Rydberg blockade on a 10-site fragment of the face-centred cubic lattice, at detuning Δ = 1.5

Among 10 atoms, the blockaded pairs are 1–2, 1–3, 1–4, 1–5, 2–4, 2–6, 3–5, 3–7, 4–8, 5–9, 6–8, 6–10, 7–9, 7–10, 8–10, 9–10. No such pair may be doubly excited. In units of half the Rabi frequency, H = −Σ σˣᵢ − Δk on the allowed configurations, where k counts excited atoms and Δ = 1.5. Bound the lowest energy E₀.

Bounds, including those on Hψ/ψ, ⟨k⟩ and the cliques' levels, are rounded outwards (lower ones down, upper ones up). Widths come from the printed bounds.

Keeping the blockade only inside the cliques {1,2,4}, {3,5}, {6,8,10}, {7,9} enlarges the space, which can only lower the energy. Each clique is then a superatom whose drive grows as √size, with lowest level −(1.5 + √(2.25 + 4×3))/2 > −2.638 and −(1.5 + √(2.25 + 4×2))/2 > −2.351, so E₀ ≥ −2×2.638 − 2×2.351 = −9.978.

Off-diagonal elements are ≤ 0, so E₀ ≥ min Hψ/ψ for any ψ > 0 (Barta). The N(k) configurations with k excitations leave at most F(k) atoms free to be excited. Take ψ = 1ᵏ. Then Hψ/ψ (last column) is lowest for an excited set that leaves the most free:
k | N | such a set | its free atoms | F | −k − 1.5k − F ≥
0 | 1 | {} | {1…10} | 10 | −10
1 | 10 | {2} | {3,5,7,8,9,10} | 6 | −8.5
2 | 29 | {2,8} | {3,5,7,9} | 4 | −9
3 | 24 | {2,3,8} | {9} | 1 | −8.5
4 | 4 | {2,3,8,9} | {} | 0 | −10
So this ψ gives E₀ ≥ −10.00. From above, ψ = 1.2ᵏ weights the rows by N×1.44ᵏ ≈ 1, 14.4, 60.1, 71.7, 17.2. The unrounded weights give ⟨k⟩ ≥ 2.5453, so E₀ ≤ −(1.5 + 2/1.2)⟨k⟩ ≤ −8.06.

Now let ψ be any function of k. Barta gives E₀ ≥ −8.9 if every ratio r(k) = ψ(k+1)/ψ(k) has F(k)r(k) ≤ 8.9 − 1.5k − k/r(k−1). Rounding each down:
  r(0) = 8.9/10 → 0.89
  r(1) = (8.9 − 1.5 − 1/0.89)/6 → 1.046
  r(2) = (8.9 − 3 − 2/1.046)/4 → 0.996
  r(3) = (8.9 − 4.5 − 3/0.996)/1 → 1.387
and finally 8.9 − 6 − 4/1.387 ≈ 0.016 ≥ 0. This is a tridiagonal eigenproblem with squared off-diagonals (k+1)F(k) = 10, 12, 12, 4. Rayleigh's upper bound replaces F(k) by its mean (k+1)N(k+1)/N(k), giving 10, 2²×29/10 ≈ 11.6, 3²×24/29 ≈ 7.45, 4²×4/24 ≈ 2.67.

Or each excited atom brings its own factor:
atoms | neighbours | factor | true occupation ≈
2…9 | 2: {1,4,6} | 1.12 | 0.34
1, 10 | 1: {2,3,4,5} | 0.3 | 0.02
Of the 68 configurations, none is worse than the first of these three:
  {1,10} excited, none free: −3 − 2/0.3 ≥ −9.667
  {1,6,7} excited, none free: −4.5 − 1/0.3 − 2/1.12 ≥ −9.620
  {1} excited, {6…10} free: −1.5 − 1/0.3 − 4×1.12 − 0.3 ≥ −9.614
So E₀ ≥ −9.667, against −10.00 with one factor.

Barta's and Rayleigh's bounds, each optimized separately, with parameters counted after symmetry and widths relative to the 2.41588 that driving provably gains below −6:
  ψ(k), from the two tridiagonal eigenvalues (4 parameters): [−8.8953, −8.1732], 30%
  a factor per excited atom (2 parameters): [−9.5707, −8.3095], 52%
  × a function of k (5 parameters): [−8.8344, −8.3655], 19%
  × a factor per free atom (7 parameters): [−8.4585, −8.4139], 1.8%
  × second-neighbour pair factors (8 parameters): [−8.41662, −8.41586], 0.031%
  eigenvector (all 68 configurations): [−8.41589, −8.41588]

Elsewhere ψ(k) gives [−2.09, −2.06] at Δ = −4, [−5.61, −5.17] at Δ = 0, [−10.31, −9.60] at Δ = 2 and [−80.21, −80.13] at Δ = 20. For large Δ the ends approach −4Δ − 4/Δ and −4Δ − 2.67/Δ.